Bounds on ground-state correlations in the Hubbard model on the sawtooth chain at n = 7/4

Spin-½ electrons move on an infinite one-dimensional lattice with sites A and B in each cell. Each cell's bonds, with the far end's cell offset in brackets, are of two types:
  α (base): A–A(1), with t = 1
  β (teeth): A–B, B–A(1), with t = 1.4
Coordination numbers are 4 for A, and 2 for B.

  H = −Σ_bonds t T_ij + Σ_sites U d_i,

with T_ij = Σ_σ (c†_iσ c_jσ + h.c.), n_i = n_i↑ + n_i↓ and d_i = n_i↑ n_i↓. Here U = 6. There are n = 7/4 electrons per site, or 7/2 per cell, and e is the ground-state energy per site. What can be proved about ⟨d(A0)⟩ and ⟨S(A0)·S(B0)⟩, with S_i the spin at i, and about other local means, in any ground state averaged over the translations and point symmetries of H? Sites are named by position, so B1 is site B of cell 1.

Bounds and proved ranges are rounded outwards (lower ends down, upper ends up), and a tiny safety margin can shift even round values. Percentages and ratios come from the printed numbers.

Averaging also over spin rotations changes none of the means bounded here. The state's expectation values (moments) have the given density, and obey four more kinds of constraint. Minimizing and maximizing a mean over all symmetric moments that do so is a semidefinite program, whose dual certifies the range.

Positivity: ⟨O†O⟩ ≥ 0 for every O on one bond, and for all linear combinations of the following. Operators are taken from windows: those of radius 0 to 4, counted in bonds, around the site B0 hold 1, 3, 7, 11 and 15 sites. The largest supplies c_i; b_i. That of radius 1 supplies S_i; {n_i, n_i²}; c_i c_i; c†_i c_j; c_i c_j; ñ_i c_j; S_i c_j; c†_i c_j c_j; S_i S_j; c†_i c_j c_k; S_i b_j; ñ_i ñ_j c_k. Here a pair i, j is a bond; a triple i, j, k is any three connected sites; ñ_i = n_i − 1; b_iσ = (2n_i,−σ − 1)c_iσ. Adjoints and all spin components are included. Positivity is also imposed for all O on the sites A0 B0 A1, B0 A1 B1, A0 A1 B1 and A0 A1 A2. These involve 624 moments and give e ≥ 4.001537.

Energy: a ground state lies below every trial state. Uncorrelated sites, filled at random so as to minimize just the on-site terms, have energy 4.5. A Hartree–Fock state (local spins up to 0.19, a net spin of 0.12 per site) gives e ≤ 4.002435. Matrix-product states of bond dimension 16 and 40 give e ≤ 4.002314 and 4.002312, the last with Sᶻ = 1/4 per cell. So the moments' energy is held below 4.002312.

Stationarity: ⟨[H, O]⟩ = 0 for every number-conserving O. A search among O of low degree gave 35 independent equations with no new moments, raising the bound to 4.001539. Of four simple examples, the three most violated without stationarity follow. We write P_ij = c†_i↑ c†_i↓ c_j↓ c_j↑ + h.c., X_ij = Σ_σ (c†_iσ c_jσ + h.c.) n_i,−σ, Y_ij = Σ_σ (c†_iσ c_jσ + h.c.)(n_i,−σ − n_j,−σ)², S_ij = ½ c†_i σ c_j + h.c. (σ being the Pauli matrices) and R_kij = c†_k↑ c†_k↓ (c_i↓ c_j↑ + c_j↓ c_i↑) + h.c.
O = Σ_σ c†_iσ c_jσ − h.c., with i = B1, j = A1, gives after merging equivalent terms
  −2.8⟨n(A1)⟩ + 2.8⟨n(B1)⟩ + ⟨T(A1,B1)⟩ − 6⟨X(A1,B1)⟩ + 6⟨X(B1,A1)⟩ − 1.4⟨T(A1,A2)⟩ + ⟨T(A0,B1)⟩ + 1.4⟨T(B0,B1)⟩ = 0.
From the best trial state's unrounded means these terms are about −4.52074, 5.27926, 0.16252, −0.97512, 0.97512, −0.75645, −0.29934 and 0.13481, with sum 0.00006. Without stationarity, the moments found at the lowest and highest ⟨d(A0)⟩ make it 0.03 and −0.01.
O = Σ_σ n_i,−σ c†_iσ c_jσ − h.c., with i = B1, j = A1, gives after merging equivalent terms
  5.6⟨d(B1)⟩ − 1.4⟨n(A1) n(B1)⟩ + 5.6⟨S(A1)·S(B1)⟩ + 2.8⟨P(A1,B1)⟩ − 3⟨X(A1,B1)⟩ + 4⟨X(B1,A1)⟩ + 3⟨Y(A1,B1)⟩ + ⟨X(B1,A0)⟩ + 1.4⟨X(B0,B1)⟩ − 0.7⟨n(B1) T(A1,A2)⟩ + 2.8⟨S(B1)·S(A1,A2)⟩ + 1.4⟨R(B1,A1,A2)⟩ = 0.
From the best trial state's unrounded means these terms are about 4.96, −4.25, 0.05, 0.00, −0.49, 0.65, 0.00, −0.30, 0.13, −0.70, −0.05 and 0.00, which cancel to two decimals. Without stationarity, the moments found at the lowest and highest ⟨d(A0)⟩ make it 0.03 and −0.01.
O = Σ_σ n_i,−σ c†_iσ c_jσ − h.c., with i = A1, j = B1, gives after merging equivalent terms
  5.6⟨d(A1)⟩ − 1.4⟨n(A1) n(B1)⟩ + 5.6⟨S(A1)·S(B1)⟩ + 2.8⟨P(A1,B1)⟩ + 3⟨X(A1,B1)⟩ − 3⟨X(B1,A1)⟩ + 3⟨Y(A1,B1)⟩ + 1.4⟨X(A1,A2)⟩ − 0.5⟨n(A1) T(B1,A2)⟩ + 2⟨S(A1)·S(B1,A2)⟩ + ⟨R(A1,B1,A2)⟩ − 0.5⟨n(A1) T(A0,B1)⟩ + 2⟨S(A1)·S(A0,B1)⟩ + ⟨R(A1,A0,B1)⟩ − 0.7⟨n(A1) T(B0,B1)⟩ + 2.8⟨S(A1)·S(B0,B1)⟩ + 1.4⟨R(A1,B0,B1)⟩ = 0.
Without stationarity, the moments found at the lowest and highest ⟨d(A0)⟩ make it −0.03 and 0.01.

Stability: the state is a ground state of H − μN for some chemical potential μ, so ⟨O†[H − μN, O]⟩ ≥ 0. This is imposed for linear combinations of one-site operators from the window of radius 1. Since μ is unknown, they have to conserve N. For Hermitian O it is the sum rule ⟨[O, [H, O]]⟩ ≥ 0:
  O = d(A0) gives 2.8⟨X(A0,B0)⟩ + 2⟨X(A0,A1)⟩ ≥ 0;
  O = n(A0) gives 2.8⟨T(A0,B0)⟩ + 2⟨T(A0,A1)⟩ ≥ 0.

The table has the proved ranges as constraints are added, and then as some are weakened again.
constraints | ⟨d(A0)⟩ | ⟨S(A0)·S(B0)⟩ | seconds
single bonds and energy | 0.4999 to 0.9440 | −0.1799 to 0.0417 | 0.1
positivity and energy | 0.5684 to 0.6157 | −0.0001 to 0.0131 | 4
+ stationarity | 0.5738 to 0.6150 | −0.0001 to 0.0130 | 5
+ stability | 0.5738 to 0.6150 | −0.0001 to 0.0130 | 4
no energy ceiling | 0.5429 to 0.9738 | −0.1048 to 0.0626 | 3
no energy ceiling and no stability | 0.5429 to 0.9813 | −0.1048 to 0.0626 | 3
For ⟨d(A0)⟩, stationarity narrows the range by 13%. With no ceiling it is 10 times as wide. For ⟨S(A0)·S(B0)⟩, stationarity narrows the range hardly at all. With no ceiling it is 13 times as wide.

With all constraints, the proved ranges are these, beside uncertified values.
mean | bonds apart | proved range | best trial state | mean field
⟨n(A0)⟩ | 0 | 1.573 to 1.615 | 1.615 | 1.610
⟨n(B0)⟩ | 0 | 1.885 to 1.927 | 1.885 | 1.890
⟨d(A0)⟩ | 0 | 0.5738 to 0.6150 | 0.6146 | 0.6102
⟨d(B0)⟩ | 0 | 0.885 to 0.927 | 0.885 | 0.890
⟨T(A0,B0)⟩ | 1 | 0.106 to 0.163 | 0.163 | 0.161
⟨T(A0,A1)⟩ | 1 | 0.540 to 0.698 | 0.540 | 0.543
⟨S(A0)·S(B0)⟩ | 1 | −0.0001 to 0.0130 | 0.0094 | 0.0091
⟨S(A0)·S(A1)⟩ | 1 | −0.001 to 0.026 | 0.019 | 0.020
⟨n(A0) n(A1)⟩ | 1 | 2.345 to 2.563 | 2.534 | 2.519
⟨n(A0) n(B0)⟩ | 1 | 2.999 to 3.052 | 3.038 | 3.036
⟨P(A0,A1)⟩ | 1 | −0.0003 to 0.0003 | 0.0000 | 0.0000
⟨P(A0,B0)⟩ | 1 | −0.0002 to 0.0002 | 0.0000 | 0.0000

The sign of the spin correlation is left open for ⟨S(A0)·S(B0)⟩ and ⟨S(A0)·S(A1)⟩. The ranges prove, for instance, ⟨n(B0)⟩ > ⟨n(A0)⟩, ⟨d(B0)⟩ > ⟨d(A0)⟩, ⟨T(A0,A1)⟩ > ⟨T(A0,B0)⟩ and ⟨n(A0) n(B0)⟩ > ⟨n(A0) n(A1)⟩. They exclude none of the mean-field values. The energy itself is known to 0.16% of the 0.497688 gained over the uncorrelated sites: 4.001539 ≤ e ≤ 4.002312.